Bottom of the lowest band, from local energies, in a square lattice with plane group p4gm

A particle in the infinite continuum has H = −∇² + V, where

V = −2 C₁
C₁ = sin 3x sin 2y − sin 2x sin 3y

Lengths are in units of a/2π and energies of (2πħ/a)²/2m, for a square of side a. Reciprocal vectors G = (h, j) have integer entries, and |G|² = h² + j². Bound the least energy E₀, which is measured from V's mean.

Bounds are rounded outwards (lower ones down, upper ones up). Percentages come from the printed numbers.

Term by term V ≥ −(2×2) = −4, and subdividing the cell proves V ≥ v = −3.64. To improve on E₀ ≥ −3.64, write H = (∇ + ∇S)†·(∇ + ∇S) + ε, with S real and periodic. Here ε = V + ∇²S − |∇S|² is the local energy of exp(−S). The first term is nonnegative and annihilates exp(−S), so min ε ≤ E₀ ≤ max ε (Barta).

Build S from C₁. Each symmetrized wave C below has −∇²C = tC, so its coefficient in ∇Cᵢ·∇Cⱼ is that in CᵢCⱼ times (tᵢ + tⱼ − t)/2.

wave | t | size at most
C₁ | 13 | 2
C₂ = cos x cos y | 2 | 1
C₃ = cos 4x + cos 4y | 16 | 2
C₄ = cos 5x cos y + cos x cos 5y | 26 | 2
C₅ = cos 6x + cos 6y | 36 | 2
C₆ = cos 5x cos 5y | 50 | 1
C₇ = cos 6x cos 4y + cos 4x cos 6y | 52 | 2

C₁² = 1/2 − (1/2) C₂ − (1/4) C₃ + (1/2) C₄ − (1/4) C₅ − (1/2) C₆ + (1/4) C₇, so |∇C₁|² = 13/2 − 6 C₂ − (5/4) C₃ + (5/4) C₅ + 6 C₆ − (13/4) C₇

For S = s₁C₁, ε has mean −6.5 s₁², and its terms include C₁ times −2 − 13 s₁.

The coefficient −2/13 would make ∇²S cancel V. Tuned for a term-by-term estimate, S = −0.15 C₁ gives
ε = −0.14625 − 0.05 C₁ + 0.135 C₂ + 0.028125 C₃ − 0.028125 C₅ − 0.135 C₆ + 0.073125 C₇.
The waves add up to at most 0.6288 in size, so E₀ ≥ −0.776.

Tuned for the true minimum, S = −0.14 C₁ gives
ε = −0.1274 − 0.18 C₁ + 0.1176 C₂ + 0.0245 C₃ − 0.0245 C₅ − 0.1176 C₆ + 0.0637 C₇.
Subdivision proves −0.503 ≤ ε ≤ 0.33 everywhere.

Since min ε is concave in S, it can be maximized numerically, and then proved by subdivision. The listed waves join S in order of their terms' sizes in the last ε above. The shortfall is measured from the upper end of −0.15623 ≤ E₀ ≤ −0.15622, which Ritz's method and a Schur complement give in 452 fully symmetric functions (the ground state is positive, so it has that symmetry).

waves in S | rounded coefficient of C₁ | E₀ ≥ | relative shortfall | time
C₁ | −0.14 | −0.499 | 219% | 27 ms
+ C₂, C₇ | −0.15 | −0.310 | 98% | 49 ms
+ C₃, C₄, C₅, C₆ | −0.15 | −0.209 | 34% | 63 ms
+ 7 more from the previous row's ε | −0.15 | −0.169 | 8.2% | 0.2 s
+ 14 more from the previous row's ε | −0.15 | −0.1579 | 1.1% | 1.1 s

Second-order perturbation theory gives −2²×(1/2)/13 ≈ −0.15385, which is provably too high, by about 1.5% of |E₀|.

Scale V by λ, and compare the first row's bound and relative shortfall with those of the Schur complement on the 7 functions of least t, which lowers λV among the rest to a floor proved afresh for each λ. Barta's bounds use the unrounded coefficients.

λ | E₀ at most | floor of λV | rounded coefficient in S | Barta | Schur
0.25 | −0.00962439 | −0.908 | −0.038 | −0.03333 (246%) | −0.00962458 (0.0020%)
1 | −0.15622 | −3.64 | −0.14 | −0.499 (219%) | −0.15647 (0.16%)
4 | −3.08 | −14.6 | −0.42 | −5.31 (72%) | −4.33 (41%)
16 | −32.4 | −58.2 | −1.0 | −35.9 (11%) | −53.4 (65%)

Barta's bound is the higher only at λ = 16.